A self-gravitating Bose mixture of 6 + 8 particles with masses 1 and 5

In the 3D continuum (ħ = 1), 6 bosons A of mass 1 and 8 bosons B of mass 5 attract through −g/r, with g = 1 for AA, 25 for BB and 5 for AB. Bound the lowest energy E at zero total momentum.

Final and intermediate bounds are rounded outwards (lower ones down, upper ones up). Gaps come from the printed bounds.

1. Sharing the kinetic energy. Give like pairs k = (pᵢ − pⱼ)/2, and unlike ones, with i in A, k = xpᵢ − ypⱼ, where x + y = 1. Each k is conjugate to its pair's separation, so if the kinetic energy is Σ ak², H is a sum of hydrogen atoms, each at least −g²/(4a). Let S and S′ be each species' sum of p², and ±Q its total momentum. Then Σ k² is (6S − Q²)/4 over AA, (8S′ − Q²)/4 over BB, and 8x²S + 6y²S′ + 2xyQ² over AB. Matching the kinetic energy fixes the three a. The best x below comes from a scan.
x = 5/6: (1/23)(6S − Q²)/4 + (1/23)(8S′ − Q²)/4 + (9/115)(50S/9 + S′/6 + 5Q²/18) = S/2 + S′/10,
so E ≥ −(15·1²/(1/23) + 28·25²/(1/23) + 48·5²/(9/115))/4 ≥ −104600.
x = 0.9: (17/2535)(6S − Q²)/4 + (121/2535)(8S′ − Q²)/4 + (115/1521)(6.48S + 0.06S′ + 0.18Q²) = S/2 + S′/10,
so E ≥ −(15·1²/(17/2535) + 28·25²/(121/2535) + 48·5²/(115/1521))/4 ≥ −96200.

2. Local energy. For ψ > 0, E is at least the least Hψ/ψ (Barta). Take a product of e^(−cr) over pairs, with c = μg and μ the reduced mass. Every 1/r cancels, each pair leaves −c²/(2μ), and each angle leaves −w cos θ, with w the product of the corner's two c over its mass. Maximize each triangle's three angles together. With unit vectors eᵢ along the opposite sides, taken round the triangle, Σ wᵢ cos θᵢ = w₁w₂w₃(Σ 1/wᵢ² − |Σ eᵢ/wᵢ|²)/2. Drop the square, unless one 1/w outweighs the other two: then the maximum is on a line, the two larger w less the smallest. Here c = 1/2 for AA, 125/2 for BB and 25/6 for AB, and the pairs leave −15·(1/4) − 28·(3125/4) − 48·(125/12) = −89515/4.
20 triangles AAA: w = 1/4, 1/4, 1/4 give at most 3·(1/4)/2 = 0.375
120 triangles AAB: w = 25/12, 25/12, 125/36 give at most ((125/36)·(25/12)/(25/12) + (125/36)·(25/12)/(25/12) + (25/12)·(25/12)/(125/36))/2 ≤ 4.098
168 triangles ABB: w = 625/36, 625/12, 625/12 give at most 625/12 + 625/12 − 625/36 ≤ 86.81
56 triangles BBB: w = 3125/4, 3125/4, 3125/4 give at most 3·(3125/4)/2 ≤ 1172
So E ≥ −89515/4 − 20·0.375 − 120·4.098 − 168·86.81 − 56·1172 ≥ −103100.

3. Product states. Any state bounds E from above, by −V²/(4T) after the best dilation, where V is its attraction and T its kinetic energy less the centre of mass's. N particles of mass m add N(1/m − 1/46)⟨p²⟩/2 to T. Clouds from e^(−ar) and e^(−br) have ⟨1/r₁₂⟩ = ab(a² + 3ab + b²)/(a + b)³, which is 5a/8 at a = b. For e^(−ar²/2) and e^(−br²/2) it's 2√(ab/(π(a + b))). T is 135/46 of an A's ⟨p²⟩ plus 82/115 of a B's.
With A in e^(−r) and B in e^(−8r), T = 135/46 + (82/115)·64 = 11171/230 and V = 15·5·1/8 + 700·5·8/8 + 240·8·(1² + 3·8 + 8²)/9³ ≥ 3743.7. So E ≤ −3743.7²/(4·(11171/230)) ≤ −72100.
With A in e^(−r²/2) and B in e^(−20r²), T = 1.5·(135/46 + (82/115)·40) = 4341/92 and V = (2/√π)(15·√(1/2) + 700·√20 + 240·√(40/41)) ≥ 3811.8. So E ≤ −3811.8²/(4·(4341/92)) ≤ −76900.

Result: −96200 ≤ E ≤ −76900. Relative to the trial state's total binding, 76900, the gaps are 36.0% (shared kinetic energy at x = 5/6), 25.1% (shared kinetic energy at x = 0.9) and 34.1% (local energy).

Second case. 6 bosons A of mass 1 and 8 bosons B of mass 5 attract through −g/r, with g = 1 for AA, 1 for BB and 1 for AB.

1. Sharing the kinetic energy.
x = 5/6: (1/23)(6S − Q²)/4 + (1/23)(8S′ − Q²)/4 + (9/115)(50S/9 + S′/6 + 5Q²/18) = S/2 + S′/10,
so E ≥ −(15·1²/(1/23) + 28·1²/(1/23) + 48·1²/(9/115))/4 = −4807/12 ≥ −400.6.
x = 0.8: (111/1805)(6S − Q²)/4 + (73/1805)(8S′ − Q²)/4 + (115/1444)(5.12S + 0.24S′ + 0.32Q²) = S/2 + S′/10,
so E ≥ −(15·1²/(111/1805) + 28·1²/(73/1805) + 48·1²/(115/1444))/4 ≥ −384.8.

2. Local energy. Here c = 1/2 for AA, 5/2 for BB and 5/6 for AB, and the pairs leave −15·(1/4) − 28·(5/4) − 48·(5/12) = −235/4.
20 triangles AAA: w = 1/4, 1/4, 1/4 give at most 3·(1/4)/2 = 0.375
120 triangles AAB: w = 5/12, 5/12, 5/36 give at most 5/12 + 5/12 − 5/36 ≤ 0.6945
168 triangles ABB: w = 25/36, 5/12, 5/12 give at most ((25/36)·(5/12)/(5/12) + (25/36)·(5/12)/(5/12) + (5/12)·(5/12)/(25/36))/2 ≤ 0.8195
56 triangles BBB: w = 5/4, 5/4, 5/4 give at most 3·(5/4)/2 = 1.875
So E ≥ −235/4 − 20·0.375 − 120·0.6945 − 168·0.8195 − 56·1.875 ≥ −392.3.

3. Product states. T is 135/46 of an A's ⟨p²⟩ plus 82/115 of a B's.
With A in e^(−4r) and B in e^(−9r), T = (135/46)·16 + (82/115)·81 = 12042/115 and V = 15·5·4/8 + 28·5·9/8 + 48·4·9·(4² + 3·4·9 + 9²)/13³ ≥ 356.23. So E ≤ −356.23²/(4·(12042/115)) ≤ −302.9.
With A in e^(−r²) and B in e^(−9r²/2), T = 1.5·((135/46)·2 + (82/115)·9) = 4239/230 and V = (2/√π)(15·√1 + 28·√(9/2) + 48·√(18/11)) ≥ 153.23. So E ≤ −153.23²/(4·(4239/230)) ≤ −318.4.

Result: −384.8 ≤ E ≤ −318.4. Relative to the trial state's total binding, 318.4, the gaps are 25.8% (shared kinetic energy at x = 5/6), 20.9% (shared kinetic energy at x = 0.8) and 23.2% (local energy). Alone, each species' energy is at least −N²(N − 1)mg²/16 (Hall–Post), or −45/4 − 140 in all, so mixing gains at least 167.1.

Third case. 6 bosons A of mass 1 and 8 bosons B of mass 5 attract through −g/r, with g = 1 for AA, 1 for BB and 2 for AB.

1. Sharing the kinetic energy.
x = 5/6: (1/23)(6S − Q²)/4 + (1/23)(8S′ − Q²)/4 + (9/115)(50S/9 + S′/6 + 5Q²/18) = S/2 + S′/10,
so E ≥ −(15·1²/(1/23) + 28·1²/(1/23) + 48·2²/(9/115))/4 = −10327/12 ≥ −861.
x = 3/4: 0.088(6S − Q²)/4 + (13/375)(8S′ − Q²)/4 + (92/1125)(9S/2 + 3S′/8 + 3Q²/8) = S/2 + S′/10,
so E ≥ −(15·1²/0.088 + 28·1²/(13/375) + 48·2²/(92/1125))/4 ≥ −832.

2. Local energy. Here c = 1/2 for AA, 5/2 for BB and 5/3 for AB, and the pairs leave −15·(1/4) − 28·(5/4) − 48·(5/3) = −475/4.
20 triangles AAA: w = 1/4, 1/4, 1/4 give at most 3·(1/4)/2 = 0.375
120 triangles AAB: w = 5/6, 5/6, 5/9 give at most ((5/6)·(5/6)/(5/9) + (5/6)·(5/9)/(5/6) + (5/6)·(5/9)/(5/6))/2 ≤ 1.181
168 triangles ABB: w = 25/9, 5/6, 5/6 give at most ((25/9)·(5/6)/(5/6) + (25/9)·(5/6)/(5/6) + (5/6)·(5/6)/(25/9))/2 ≤ 2.903
56 triangles BBB: w = 5/4, 5/4, 5/4 give at most 3·(5/4)/2 = 1.875
So E ≥ −475/4 − 20·0.375 − 120·1.181 − 168·2.903 − 56·1.875 ≥ −861.

3. Product states. T is 135/46 of an A's ⟨p²⟩ plus 82/115 of a B's.
With A in e^(−7r) and B in e^(−13r), T = (135/46)·49 + (82/115)·169 = 60791/230 and V = 15·5·7/8 + 28·5·13/8 + 96·7·13·(7² + 3·7·13 + 13²)/20³ ≥ 829.29. So E ≤ −829.29²/(4·(60791/230)) ≤ −650.
With A in e^(−r²/2) and B in e^(−3r²/2), T = 1.5·(135/46 + (82/115)·3) = 3501/460 and V = (2/√π)(15·√(1/2) + 28·√(3/2) + 96·√(3/4)) ≥ 144.47. So E ≤ −144.47²/(4·(3501/460)) ≤ −685.

Result: −832 ≤ E ≤ −685. Relative to the trial state's total binding, 685, the gaps are 25.7% (shared kinetic energy at x = 5/6), 21.5% (shared kinetic energy at x = 3/4) and 25.7% (local energy). Alone, each species' energy is at least −N²(N − 1)mg²/16 (Hall–Post), or −45/4 − 140 in all, so mixing gains at least 533.